Thermal correlation of the spin-½ Heisenberg antiferromagnet on the sawtooth chain at T = 6

The infinite sawtooth chain has sites A and B in each cell (x). With a bare letter meaning cell 0, the bonds of type 1 are the translates of A–B and A–B(−1); those of type 2 are the translates of A–A(1). Each site has Pauli matrices σ = (X, Y, Z), and H is the sum of σᵢ·σⱼ over bonds of type 1 and (1/4) σᵢ·σⱼ over bonds of type 2. Bound ⟨Z₁Z₂⟩, where spin 1 is on A and spin 2 is on B, in any equilibrium state at temperature T = 6 that has all of H's symmetries.

Bounds are rounded outwards (lower ones down, upper ones up), unless marked "about". Gaps come from the printed numbers.

In equilibrium no local operator a can lower the free energy, which gives the energy–entropy balance ⟨a†[H,a]⟩/T ≥ ⟨a†a⟩ ln(⟨a†a⟩/⟨aa†⟩). The right side is convex, and so at least its tangent (1 + t)⟨a†a⟩ − c⟨aa†⟩ whenever c ≥ eᵗ.

Number the nearby sites 3 = B(−1), 4 = A(1), 5 = A(−1). Then [H, Z₁] = −2iY₁X₂ + 2iX₁Y₂ − 2iY₁X₃ + 2iX₁Y₃ − (1/2)iY₁X₄ − (1/2)iY₁X₅ + (1/2)iX₁Y₄ + (1/2)iX₁Y₅, and so on. Symmetry, with complex conjugation, reduces the averages needed below to m₁ = ⟨Z₁Z₂⟩, m₂ = ⟨Z₁Z₄⟩, m₃ = ⟨Z₂Z₃⟩ and m₄ = ⟨Z₂Z₅⟩. Each inequality is scaled to whole numbers.

For a lower bound:
a = X₂ − X₁ − iY₁Z₂ + iZ₁Y₂ has ⟨a†a⟩ = 4 − 12m₁, ⟨aa†⟩ = 4 + 4m₁ and ⟨a†[H,a]⟩ = 16 − 69m₁ + 6m₂ + 12m₃ + 3m₄, and with t = 1, c = 11/4 gives 34 + 141m₁ + 6m₂ + 12m₃ + 3m₄ ≥ 0.
The positive operator (1 − X₁X₄)(1 − Y₁Y₄) gives 1 − 3m₂ ≥ 0.
The positive operator (1 − X₂X₃)(1 − Y₂Y₃) gives 1 − 3m₃ ≥ 0.
Added with weights 1, 2, 4, these make 40 + 141m₁ + 3m₄ ≥ 0. As no m exceeds 1 in size, m₁ ≥ −43/141, about −0.305.

For an upper bound:
a = X₁X₂ + Y₁Y₂ + Z₁Z₂ has ⟨a†a⟩ = 3 − 6m₁, ⟨aa†⟩ = 3 − 6m₁ and ⟨a†[H,a]⟩ = −21m₁ + 6m₂ + 12m₃ + 3m₄, and with t = 0, c = 1 gives −7m₁ + 2m₂ + 4m₃ + m₄ ≥ 0.
a = X₁ − iY₁Z₂ + iZ₁Y₂ has ⟨a†a⟩ = 3 + 2m₁, ⟨aa†⟩ = 3 − 6m₁ and ⟨a†[H,a]⟩ = −8 − 33m₁ − 2m₂ − 4m₃ − m₄, and with t = −1/4, c = 11/14 gives −103 − 984m₁ − 28m₂ − 56m₃ − 14m₄ ≥ 0.
Added with weights 12, 1, these make −103 − 1068m₁ − 4m₂ − 8m₃ − 2m₄ ≥ 0. As no m exceeds 1 in size, m₁ ≤ −1/12, about −0.083.

Imposing this for every a on k connected sites, at 12 equally spaced t up to ±1.1, with stationarity and positive density matrices on k + 1 sites, is a semidefinite program. Gaps are relative to the size of a 14-site cluster's uncertified −0.18.
k | shapes of k sites | unknown averages | m₁ ≥ | m₁ ≤ | gap | time
1 | 2 | 2 | −1.000 | 0.004 | 558% | 0.1 s
2 | 2 | 5 | −0.272 | −0.118 | 86% | 0.2 s
3 | 4 | 28 | −0.212 | −0.147 | 36% | 2 s

At k = 3, the range is [−0.623, 0.334] without the balance inequalities, [−0.618, −0.147] with only the negative t, [−0.213, −0.109] with only the positive t, and [−0.216, −0.143] with four t up to ±0.9. Leaving out stationarity changes neither end by as much as 0.001. At other temperatures, with the t spaced to suit, it is [−0.045, −0.041] at T = 24, [−0.096, −0.080] at T = 12, [−0.432, −0.231] at T = 3 and [−0.623, −0.303] at T = 3/2.